A correlation in the three-state Potts antiferromagnet on the square–hexagon–dodecagon lattice with two types of bond

The infinite square–hexagon–dodecagon lattice has sites A to L in each cell (x,y). With a bare letter meaning cell 0, the bonds of type 1 are the translates of A–B, A–C, B–D, C–D, E–G, E–H, F–I, F–J, G–K, H–K, I–L and J–L; those of type 2 are the translates of A–L(0,−1), B–K(1,−1), C–E, D–F, G–J(−1,0) and H–I. Each site has one of the colours a, b, c, and δᵢⱼ is 1 for equal colours and 0 otherwise. The Boltzmann weight has a factor (1/6)^δᵢⱼ for each bond of type 1 and (1/3)^δᵢⱼ for each bond of type 2. Bound ⟨δᵢⱼ⟩ on sites F and I, averaged over the lattice's symmetries, in any periodic Gibbs state.

Bounds are rounded outwards (lower ones down, upper ones up), and the gaps between them come from the printed numbers.

Averaging over lattice symmetries and permuting the colours keeps a state Gibbs. In a Gibbs state any finite set of free sites has Boltzmann probabilities given its boundary (the Dobrushin–Lanford–Ruelle equations), but the boundary's distribution is unknown. So any quantity's average lies between its least and greatest conditional mean, and terms that average to zero by symmetry may be added to it first. The tables give these conditional means, with one boundary state for each distinct row of means, and in each ⟨X⟩ is the wanted average.

Let site 0 = A be free, with the boundary 1 = B, 2 = C, 3 = L(0,−1). Take X = δ₀₁.
boundary | odds a:b:c | X
aaa | 1:108:108 | 1/217
aab | 1:12:36 | 1/49
aba | 1:3:18 | 1/22
abb | 3:1:18 | 3/22
abc | 1:1:2 | 1/4
X is least at aaa, so ⟨X⟩ ≥ 1/217. X is greatest at abc, so ⟨X⟩ ≤ 1/4.

Let sites 0 = A and 1 = B be free, with the boundary 2 = C, 3 = L(0,−1), 4 = D, 5 = K(1,−1). Take X = δ₀₁ and Y = δ₂₄. By symmetry ⟨X⟩ = ⟨Y⟩.
boundary | X | Y | X + (2/57)(X − Y) | X + (1/100)(X − Y)
aaaa | 0.1306 | 1 | 0.100 | 0.122
aaab | 0.114 | 1 | 0.083 | 0.105
aaba | 64/679 | 0 | 0.098 | 0.095
aabb | 60/1069 | 0 | 0.058 | 0.057
aabc | 10/283 | 0 | 590/16131 | 0.036
abab | 41/281 | 1 | 0.116 | 0.137
abac | 25/361 | 1 | 0.037 | 0.060
abba | 20/143 | 0 | 0.145 | 101/715
abbc | 10/193 | 0 | 0.054 | 0.052
abcb | 8/203 | 0 | 0.041 | 0.040
X + (2/57)(X − Y) is least at aabc, so ⟨X⟩ ≥ 590/16131. X + (1/100)(X − Y) is greatest at abba, so ⟨X⟩ ≤ 101/715.

Let sites 0 = A, 1 = B and 2 = C be free, with the boundary 3 = L(0,−1), 4 = D, 5 = K(1,−1), 6 = E. Take X = δ₀₁, Y = δ₀₅, V = δ₁₃ and W = δ₄₆. By symmetry ⟨Y⟩ = ⟨V⟩ and ⟨V⟩ = ⟨W⟩.
boundary | X | Y | V | W | X − (1/75)(Y − V) + (1/529)(V − W) | X − (2/29)(Y − V) − (1/51)(V − W)
aaaa | 0.09545 | 0.31055 | 0.03277 | 1 | 0.090 | 0.0953
aaab | 0.099 | 0.283 | 0.034 | 0 | 0.096 | 0.081
aaba | 0.090 | 0.464 | 0.132 | 1 | 0.084 | 0.084
aabb | 0.075 | 0.584 | 67/523 | 0 | 0.069 | 0.041
aabc | 0.113 | 0.363 | 0.146 | 0 | 0.110 | 0.095
abaa | 0.0614 | 0.1782 | 0.2499 | 0 | 0.063 | 0.061
abab | 0.0697 | 0.1230 | 0.2717 | 1 | 0.070 | 0.094
abac | 0.0864 | 0.0924 | 0.2972 | 0 | 0.090 | 0.095
abba | 0.047 | 0.676 | 0.518 | 0 | 0.046 | 0.026
abbb | 0.0481 | 0.6696 | 0.5473 | 1 | 0.0456 | 0.049
abbc | 0.056 | 0.608 | 0.582 | 0 | 0.057 | 0.043
abca | 0.049 | 0.277 | 0.713 | 0 | 0.056 | 0.065
abcb | 0.04258 | 0.33194 | 0.73315 | 1 | 0.047 | 0.075
abcc | 0.0408 | 0.4275 | 0.7498 | 0 | 0.047 | 0.048
X − (1/75)(Y − V) + (1/529)(V − W) is least at abbb, so ⟨X⟩ ≥ 0.0456. X − (2/29)(Y − V) − (1/51)(V − W) is greatest at aaaa, so ⟨X⟩ ≤ 0.0953.

Using every such identity gives a linear program for the boundary states' probabilities. Each row below adds one set of free sites, which replaces any that it contains. Gaps are relative to |⟨δᵢⱼ⟩ − 1/3|, the distance from random states, which is 0.269 at the last row's midpoint.
region added | unknowns | ⟨δᵢⱼ⟩ ≥ | ⟨δᵢⱼ⟩ ≤ | gap | time
each single site | 5 | 0.004 | 0.250 | 91% | <0.01 s
A, B | 10 | 0.039 | 0.139 | 37% | <0.01 s
A, C | 20 | 0.039 | 0.139 | 37% | 0.01 s
L(0,−1), A | 30 | 0.039 | 0.122 | 31% | 0.02 s
A, B, C | 24 | 0.047 | 0.084 | 14% | 0.02 s
K(1,−1), A, B | 55 | 0.050 | 0.075 | 9.3% | 0.04 s
A, B, C, D | 49 | 0.050 | 0.075 | 9.3% | 0.03 s
A, B, C, D, E | 41 | 0.058 | 0.071 | 4.8% | 0.07 s
J(0,−1), L(0,−1), G(1,−1), K(1,−1), A, B | 72 | 0.059 | 0.070 | 4.1% | 0.2 s
A, B, C, D, E, F, H | 153 | 0.0599 | 0.0681 | 3.0% | 3 s

In row 8, the range is [0.051, 0.082] from one region and its own symmetries alone, the same with identities between single sites and [0.058, 0.072] with those between pairs. With the weight (1/6)^(δᵢⱼ) changed to w^(δᵢⱼ), row 8 gives [0.015, 0.021] at w = 1/20, [0.032, 0.042] at w = 1/10, [0.093, 0.107] at w = 1/4 and [0.154, 0.166] at w = 2/5.